A spin-6 Bose gas with collision energies 5, 9, 0, 2, 5, 5, 1: bounds for all particle numbers

N bosons of spin f = 6 share one spatial mode, so each has 13 states. With n_F the number of pairs of total spin F = 0, 2, 4, 6, 8, 10, 12,
H = 5 n₀ + 9 n₂ + 2 n₆ + 5 n₈ + 5 n₁₀ + n₁₂.
Bound the ground-state energy E_N for every N, and the energy per pair e = lim 2E_N/N².

After allowing for any numerical error, bounds are rounded outwards (lower ones down, upper ones up), and the certificate's constant and x_F terms down. Gaps and percentages come from the printed numbers.

The energy per pair is linear in the fractions x_F of pairs with each F, and any condensate bounds it from above. In one Zeeman state the x_F are squared Clebsch–Gordan coefficients, and the energies are about 1 for |6⟩, 2.913 for |5⟩, 3.360 for |4⟩, 2.781 for |3⟩, 2.234 for |2⟩, 3.378 for |1⟩ and 3.273 for |0⟩. The lowest has x = (0, 0, 0, 0, 0, 0, 1). Among all superpositions of two Zeeman states, the following have the two lowest interior minima. The state √p |3⟩ + √(1 − p) |1⟩ has at most 2.78144 p² + 3.37758 (1 − p)² + 1.84251 p(1 − p), which is at most 1.9798 at p = 0.569. The state √p |4⟩ + √(1 − p) |2⟩ has at most (541/161) p² + 2.23402 (1 − p)² + 3.51576 p(1 − p), which is at most 2.1250 at p = 0.229. A search over all 13 amplitudes finds nothing below the best of these, so e ≤ 1.0000, with x ≈ (0, 0, 0, 0, 0, 0, 1.000).

For k = 1, …, 12, the rank-k multipole's square, N + 2 Σ R_k(F) n_F with the 6j symbol R_k(F) = 13{6 6 F; 6 6 k}, isn't negative. So G_k = Σ R_k(F) x_F ≥ −1/(N − 1), which tends to 0. Minimizing over the x_F under such conditions bounds e from below. Start from e ≥ 0 at x₄ = 1, and each time impose the violated one that gains most. Only the closest runners-up are named.
1. G₉ = (−9044 x₀ + 4522 x₂ − 3192 x₄ + 1505 x₆ + 2762 x₈ + 349 x₁₀ + 4 x₁₂)/9044 is −6/17 there. Imposing G₉ ≥ 0 gives e ≥ 0.9987, at x₄ = 1/799 and x₁₂ = 798/799. In its place, G₇ (which was −0.065) would give 0.8642, G₆ (which was −0.27) would give 0.8395 and G₄ (which was −0.37) would give 0.6383.
All 12 now hold. As Σ x_F = 1,
5 x₀ + 9 x₂ + 2 x₆ + 5 x₈ + 5 x₁₀ + x₁₂ ≥ 0.99874 + 2.83 G₉ + 6.83126 x₀ + 6.58626 x₂ + 0.53032 x₆ + 3.13698 x₈ + 3.89205 x₁₀,
so for every N, 0.99874 N(N − 1) − 2.83 N ≤ 2E_N ≤ N(N − 1). This certificate is rounded.

Unrounded, the best condensate has, for k ≤ 8, G₁ ≈ 0.86, G₂ ≈ 0.63, G₃ ≈ 0.39, G₄ ≈ 0.21, G₅ ≈ 0.092, G₆ ≈ 0.034, G₇ ≈ 0.010, G₈ ≈ 0.0024. Its excess of 0.00126 over 0.99874 comes from the certificate's terms (multiplier times value in the unrounded state), led by 2.83·0.000442 for G₉ (99%). The other 1% is rounding.

Any q of the bosons have at least the q-particle ground energy, so that energy per pair also bounds e. It can be taken for the plain H, or after subtracting the best multiples of the G_k.
q | levels | e ≥, plain | e ≥, with G_k | gap | time
2 | 7 | 0.0000 | 0.9987 | 0.059% | 1 ms
3 | 25 | 0.9444 | 0.9997 | 0.014% | 70 ms
4 | 86 | 0.9999 | 0.9999 | 0.0046% | 60 ms
6 | 676 | 0.9999 | 0.9999 | 0.0046% | 0.4 s
Gaps are shares of 291/91 − 1.0000, the gain over the mean pair energy. So 0.9999 ≤ e ≤ 1.0000, with the lower bound from the row q = 4, whose own certificate isn't printed.

At finite N, the bounds on E_N are:
N | ≥ (same certificate) | ≥ (linear program at this N) | ≤ (diagonalization) | ≤ (condensate)
4 | 0.3 | 1.5 | 6.0 | 6.0
5 | 2.9 | 3.1 | 10.0 | 10.0
6 | 6.4 | 6.4 | 15.0 | 15.0
8 | 16.6 | 16.6 | 28.0 | 28.0
9 | 23.2 | 23.2 | 36.0 | 36.0